Exactly solvable pieces for the mixed-spin (1, 1/2) Heisenberg model on the rhombus-decorated face-centred cubic lattice

Spins 1 (A sites) and 1/2 (B sites) sit on the infinite face-centred cubic lattice with every bond replaced by two paths of two bonds. Its 3D cell has 13 sites (A, B1 to B12), and B1(0,−1,−1) is B1 shifted by (0,−1,−1) cells. Each cell's 24 bonds are equivalent, with J = 1: A–B1, A–B1(0,−1,−1), A–B2, A–B2(0,1,1), A–B3, A–B3(−1,0,−1), A–B4, A–B4(1,−1,0), A–B5, A–B5(0,0,1), A–B6, A–B6(−1,1,0), A–B7, A–B7(1,0,0), A–B8, A–B8(0,1,0), A–B9, A–B9(0,1,0), A–B10, A–B10(0,0,−1), A–B11, A–B11(1,0,1), A–B12, A–B12(−1,0,0).
H = Σ J Sᵢ·Sⱼ counts each bond once, with ħ = 1. Bound the ground-state energy per site, e.

Decimal bounds are rounded outwards (lower ones down, upper ones up). Gaps and percentages come from the printed numbers.

Let c be the mean of ⟨S·S⟩ over the bonds. There are 24/13 bonds per site, so e = (24/13)c. An operator inequality on a small piece, averaged over its symmetry copies, constrains c in any state. Minimizing e under such constraints gives a lower bound. A piece's sites are numbered as listed, and a sum of spins shares its letter with its quantum number.

Single bonds allow −1 ≤ c ≤ 1/2 for spins 1/2 and 1, so e ≥ −24/13, with the optimum c = −1.

Stars.
(a) On the 24-arm star {A, B1, B2, B3, B4, B5, B6, B7, B8, B9, B10, B11, B12, B5(0,0,1), B7(1,0,0), B8(0,1,0), B9(0,1,0), B10(0,0,−1), B12(−1,0,0), B1(0,−1,−1), B2(0,1,1), B3(−1,0,−1), B4(1,−1,0), B6(−1,1,0), B11(1,0,1)}, K = S₂+…+S₂₅ and T = S₁+K give S₁·K = (1/2)T(T+1) − (1/2)K(K+1) − 1, with minimum −13 at (K, T) = (12, 11) (next −12 at (11, 10), then −11 at (10, 9)). Its 24 bonds give 24c ≥ −13, which the last optimum's −24 violates.
By (a), e = (1/13)(24c) ≥ −1, now at c = −13/24.

Complete multipartite pieces.
(b) On the square {B12, B7(1,0,0), A, A(1,0,0)} (opposite corners first), K = S₁+S₂, L = S₃+S₄ and T = K+L give K·L = (1/2)T(T+1) − (1/2)L(L+1) − (1/2)K(K+1), with minimum −3 at (K, L, T) = (1, 2, 1) (next −2 at (1, 1, 0)). Its four bonds give 4c ≥ −3, which the last optimum's −13/6 satisfies.
They gain nothing, as c = −13/24 still satisfies the one inequality kept for these pieces.

Trial states give upper bounds.
Put B1, B2, B3, B4, B5, B6, B7, B8, B9, B10, B11 and B12 down and A up in every cell. Then 24 of 24 bonds are antiparallel, so c = −1/2 and e ≤ −12/13 < −0.9230.
On each antiparallel bond, with i up and j down, now apply exp(−2iθ SˣᵢSʸⱼ), and write s = sin θ, u = cos θ. These gates commute, and a partner of spin S shortens a site's mean spin by u^(2S). Summing 2S over a site's partners gives m = 24 (A) and 4 (B1, B2, B3, B4, B5, B6, B7, B8, B9, B10, B11, B12). With g = uᵐ⁻¹, a gated bond's ⟨S·S⟩ is multiplied by gᵢgⱼ + s(gᵢ + gⱼ):
  c = −(1/2)u²⁶ − (1/2)su³ − (1/2)su²³
At s = 0.07, c ≈ −0.53689 and e ≤ −0.9911.

Each row keeps the pieces above it, except in the last column. Gaps run from the exact fractions above to the −0.9911 of the gated state, relative to its magnitude.
pieces added | inequalities kept for these pieces (the strongest for each left side) | e ≥ | gap | e ≥ from these and single bonds
single bonds | 2 | −1.8462 | 86% | −1.8462
stars | 1 | −1.0000 | 0.90% | −1.0000
complete multipartite pieces | 1 | −1.0000 | 0.90% | −1.3847
The last column also rests on:
  for complete multipartite pieces, e = (6/13)(4c) ≥ −18/13

So −1.0000 ≤ e ≤ −0.9911.